Sum-rule bounds on the π polarizability of 3-fluorothiophene

3-Fluorothiophene, C₄H₃FS, is the planar ring S–CH–C(F)–CH–CH, numbered 1 to 5 in that order, with F6 on C3. The ring atoms lie on a circle in the yz plane, with z pointing from its centre to S1 and numbers increasing from +z towards +y, and outside bonds are radial. It has S1–C2 = 1.72, C2–C3 = 1.38, C3–C4 = 1.42, C4–C5 = 1.38, C5–S1 = 1.72, C3–F6 = 1.34 and C–H = 1.09 Å. Ĥ is the Coulomb Hamiltonian of 8 π electrons (44 more are frozen) in 6 orbitals: π₁² π₂² π₃² π₄² of Hartree–Fock (RHF) in cc-pVDZ, and the 2 virtual π combinations closest to the STO-3G space. Its rounded integrals define a finite-basis problem, not the continuum one. Energies are in Eh, with totals counted from E(RHF) = −650.160 Eh. The Fock levels are π₁ −0.695 (84% on F6), π₂ −0.529 (33% on S1), π₃ −0.350 (42% on S1), π₄ −0.337 (35% on C2), π₅ 0.203 (33% on C5) and π₆ 0.341 (37% on C3). Percentages are uncertified weights of orbitals on atoms and, below, of vectors in excitations i → a of the RHF determinant (only the largest are listed).

ψ is the lowest of 105 ¹A′ states (in Cs). An excited state n, at ω above it, has strength s = |⟨n|Z|ψ⟩|², where Z sums the electrons' coordinates. Bound α_zz = 2Σs/ω, and likewise α_yy, in atomic units, from the sums m_k = Σsωᵏ, which are expectation values in ψ, and a sharp floor under ω. Bounds are rounded outwards. Widths are taken from the printed bounds; other table entries, intermediate steps and diagnostics use unrounded values.

Z takes ψ into 104 excited ¹A′ states, as 48% π₃ → π₅, 25% π₄ → π₆ and 13% π₄ → π₅. The lowest (44% π₃ → π₅) has ω ≥ Δ = 0.290. Both ψ and Δ come from an untimed diagonalization, and are then verified. The sums are m₀ = 4.21640, m₁ = 1.82596, m₂ = 0.834199 and m₃ = 0.405607. Putting every ω at Δ gives Unsöld's α_zz ≤ 2m₀/Δ = 8.4328/0.290 ≈ 29.1. The mean is a₁ = m₁/m₀ = 0.43306, so by convexity α_zz ≥ 8.4328/0.43306 ≈ 19.4. With the variance b₁² = m₂/m₀ − a₁² ≈ 0.01030, the worst case is a 2×2 matrix with elements a₁, b₁ and a* that has one level at Δ. That needs a* = 0.290 + 0.01030/(0.43306 − 0.290) ≈ 0.3620, so α_zz ≤ 8.4328/(0.43306 − 0.01030/0.3620) ≈ 20.9. From m₃ the true element is a₂ ≈ 0.5877, and 8.4328/(0.43306 − 0.01030/0.5877) ≈ 20.29 is a lower bound again. In general the sums through m_2k fix k Lanczos steps, and α_zz = 2m₀/(a₁ − b₁²/(a₂ − b₂²/…)). As the derivatives of 1/ω alternate in sign, this is too low when cut off after a_k (Gauss), and too high when closed by the a* that puts a pole at Δ (Radau):
k | a_k | b_k | a* | α_zz ≥ | ≤ | width/middle
1 | 0.4331 | 0.1015 | 0.3620 | 19.4 | 20.9 | 7.4%
2 | 0.5877 | 0.2662 | 0.6040 | 20.29 | 20.52 | 1.1%
3 | 0.8860 | 0.4155 | 0.9023 | 20.430 | 20.476 | 0.22%
4 | 1.499 | 0.6046 | 0.9027 | 20.454 | 20.466 | 0.059%
5 | 1.404 | 0.6122 | 1.038 | 20.4604 | 20.4635 | 0.015%

The 5 steps take 0.6 ms. At k = 2, Gauss puts the rounded strengths 3.385 at 0.383 and 0.831 at 0.638, and Radau 0.955 at 0.290, 3.151 at 0.461 and 0.110 at 0.874. The uncertified spectrum's main lines are 0.665 at 0.290 (44% π₃ → π₅), 1.65 at 0.392 (23% π₂ → π₅) and 1.61 at 0.499 (39% π₂ → π₅). Radau's pole at Δ gives 32% of its bound, and the real level 22% of α_zz. The upper side has 22% of the unrounded slack. The oscillator strengths sum to 2m₁ = 3.65, against 8 active electrons.

Y takes ψ into 104 excited ¹A′ states, as 52% π₄ → π₅, 21% π₃ → π₆ and 13% π₃ → π₅. The lowest (44% π₃ → π₅) has ω ≥ Δ = 0.290. Here m₀ = 3.123, so α_yy ≤ 6.246/0.290 ≈ 21.6, and then:
k | a_k | b_k | a* | α_yy ≥ | ≤ | width/middle
1 | 0.4371 | 0.07889 | 0.3323 | 14.28 | 14.93 | 4.5%
2 | 0.7651 | 0.2988 | 0.4963 | 14.558 | 14.644 | 0.59%
3 | 0.9630 | 0.4687 | 0.7607 | 14.596 | 14.617 | 0.14%

By each table's last row, the difference α_zz − α_yy lies in [5.8434, 5.8675], and its sign is settled at k = 1. At a frequency ν < 0.290, 2/ω becomes 1/(ω − ν) + 1/(ω + ν). At k = 5, the ν² coefficient of α_zz lies in [138.52, 139.08], and α_zz(ν) in:
ν | k = 1 | k = 2 | k = 5
0.087 | [20.2, 22.2] | [21.30, 21.67] | [21.5768, 21.5859]
0.17 | [23.0, 27.4] | [24.8, 26.2] | [25.717, 25.797]
0.26 | [30.4, 64.8] | [35.9, 54.0] | [44.1, 49.0]